Lowest level of a quantum-well structure with 100 meV barriers

In this cross-section the outer rectangles reach to infinity. The inner columns are 6, 5 and 3 nm wide, and the inner rows, from the top, 5 and 5 nm high.

  1    2   [3]  [4]   5
 [6]  [7]  [8]  [9] [10]
[11] [12] [13] [14]  15
 16  [17]  18  [19]  20

Brackets mark the well material, with V = 0 and effective mass m = 0.06. Elsewhere V = 100 meV and m = 0.067. Bound the lowest level E of −∇·c∇ + V in the plane, where c = (38.1/m) meV·nm², and its binding energy below the continuum of the quantum wells. Then bound the probabilities of some well-occupied rectangles.

Bounds, including those on the binding energy and probabilities, are rounded outwards (lower ones down, upper ones up). Gaps, binding energies and the probabilities' ranges come from the printed bounds.

In meV and nm, c = 635.0 in the well and 568.7 outside. Motion along any one column or row costs at least that line's one-dimensional lowest level ε.

line | well widths | ε ≥
column 1, 6, 11, 16 | 10 nm | 25.9
column 2, 7, 12, 17 | unbounded | 0
column 3, 8, 13, 18 | unbounded | 0
column 4, 9, 14, 19 | unbounded | 0
column 5, 10, 15, 20 | 5 nm | 53.3
row 1, 2, 3, 4, 5 | 8 nm | 33.8
row 6, 7, 8, 9, 10 | unbounded | 0
row 11, 12, 13, 14, 15 | unbounded | 0
row 16, 17, 18, 19, 20 | 6 nm and 3 nm | 44.3

The outermost lines put the continuum's edge between 25.9829 and 25.9830. With ε as the potential along the other axis, and the smaller c throughout, the adiabatic bound is E ≥ 11.0 by columns and 16.5 by rows. Hard walls around a 10 nm strip give E ≤ 635.0×π²/100 ≤ 62.7, too high to show binding.

Hersch's method gives each shared border its own number p, and adds p∫ψ² over that border to the energy on one side and −p∫ψ² on the other, which changes nothing in total. Each rectangle then separates into intervals with these Robin coefficients at their ends (c∂ψ/∂n + pψ = 0), and E is at least the lowest rectangle's level. The table gives each interval's two coefficients and its ground state, with rounded constants and coordinates measured within the rectangle, and adds up the exact levels, each rounded down.

rectangle | x ends: ground state | y ends: ground state | level ≥
1 | (open, −20): exp(0.0352x) | (−208, open): exp(−0.366y) | 100 − 0.8 − 76.1 = 23.1
2 | (20, −132): cosh(0.250x + 0.14) | (−152, open): exp(−0.267y) | 100 − 35.6 − 40.7 = 23.7
3 | (132, 42): cos(0.214x − 0.77) | (−60, open): exp(−0.0945y) | 29.1 − 5.7 = 23.4
4 | (−42, 180): cos(0.210x + 0.31) | (−54, open): exp(−0.0850y) | 27.8 − 4.6 = 23.2
5 | (−180, open): exp(−0.317x) | (−106, open): exp(−0.186y) | 100 − 57.0 − 19.8 = 23.2
6 | (open, −30): exp(0.0472x) | (−4, 208): sin(0.199(5−y) + 0.55) | −1.5 + 25.0 = 23.5
7 | (30, −8): cos(0.0696x − 0.60) | (−4, 152): cos(0.179y + 0.035) | 3.0 + 20.3 = 23.3
8 | (8, 54): cos(0.133x − 0.095) | (8, 60): cos(0.138y − 0.091) | 11.2 + 12.1 = 23.3
9 | (−54, 102): sin(0.104(3−x) + 0.57) | (34, 54): cos(0.161y − 0.32) | 6.8 + 16.5 = 23.3
10 | (−102, open): exp(−0.161x) | (126, 106): cos(0.251y − 0.67) | −16.4 + 40.0 = 23.6
11 | (open, −34): exp(0.0535x) | (180, 4): cos(0.198y − 0.96) | −1.9 + 24.9 = 23.0
12 | (34, 24): cos(0.120x − 0.42) | (80, 4): cos(0.149y − 0.70) | 9.2 + 14.0 = 23.2
13 | (−24, 66): cos(0.0915x + 0.39) | (138, −8): cos(0.168y − 0.91) | 5.3 + 17.8 = 23.1
14 | (−66, 162): sin(0.144(3−x) + 0.51) | (136, −34): sin(0.127y + 0.54) | 13.1 + 10.2 = 23.3
15 | (−162, open): exp(−0.285x) | (90, −126): cosh(0.230y + 0.84) | 100 − 46.2 − 30.1 = 23.7
16 | (open, −106): exp(0.186x) | (open, −180): exp(0.317y) | 100 − 19.8 − 57.0 = 23.2
17 | (106, 134): cos(0.229x − 0.63) | (open, −80): exp(0.126y) | 33.3 − 10.1 = 23.2
18 | (−134, −12): cosh(0.274(5−x) − 0.077) | (open, −138): exp(0.243y) | 100 − 42.8 − 33.5 = 23.7
19 | (12, 188): cos(0.288x − 0.065) | (open, −136): exp(0.214y) | 52.7 − 29.2 = 23.5
20 | (−188, open): exp(−0.331x) | (open, −90): exp(0.158y) | 100 − 62.2 − 14.3 = 23.5

Hence E ≥ 23.0, set by rectangle 11. Subdividing tightens this. Each row below uses the optimal p on its grid for the lower bound, and Rayleigh–Ritz with piecewise biquadratic functions for the upper one. Those end in exponential tails.

parts per inner side | per open side | numbers p | lower | upper | gap/binding | time
1 | 1 | 31 | 23.36 | 26.21 | 150% | 8 ms
2 | 2 | 142 | 23.91 | 24.61 | 37% | 20 ms
4 | 4 | 604 | 24.045 | 24.110 | 3.4% | 50 ms
8 | 8 | 2488 | 24.071 | 24.083 | 0.63% | 0.2 s
16 | 17 | 10676 | 24.0791 | 24.0816 | 0.13% | 2.0 s

It binds by 1.9013 to 1.9039 meV (the table divides by the first), where the adiabatic bound allows 9.5 and the certificate 3.0.

Add a potential ±v where the ground state has probability P. As a trial state it gives E(±v) ≤ E ± vP, so with E ≤ 24.0816, Hersch's lower bounds on E(+v) and E(−v) confine P.

place | v | E(+v) ≥ | E(−v) ≥ | proved range of P | best trial state
11 | 1 | 24.2239 | 23.9074 | 14.2% to 17.5% | 15.8%
6 | 1 | 24.2145 | 23.9168 | 13.2% to 16.5% | 14.9%
12 | 2 | 24.3077 | 23.8246 | 11.3% to 12.9% | 12.1%
7 | 2 | 24.2791 | 23.8559 | 9.8% to 11.3% | 10.6%
the barrier | 2 | 24.2522 | 23.8881 | 8.5% to 9.7% | 9.1%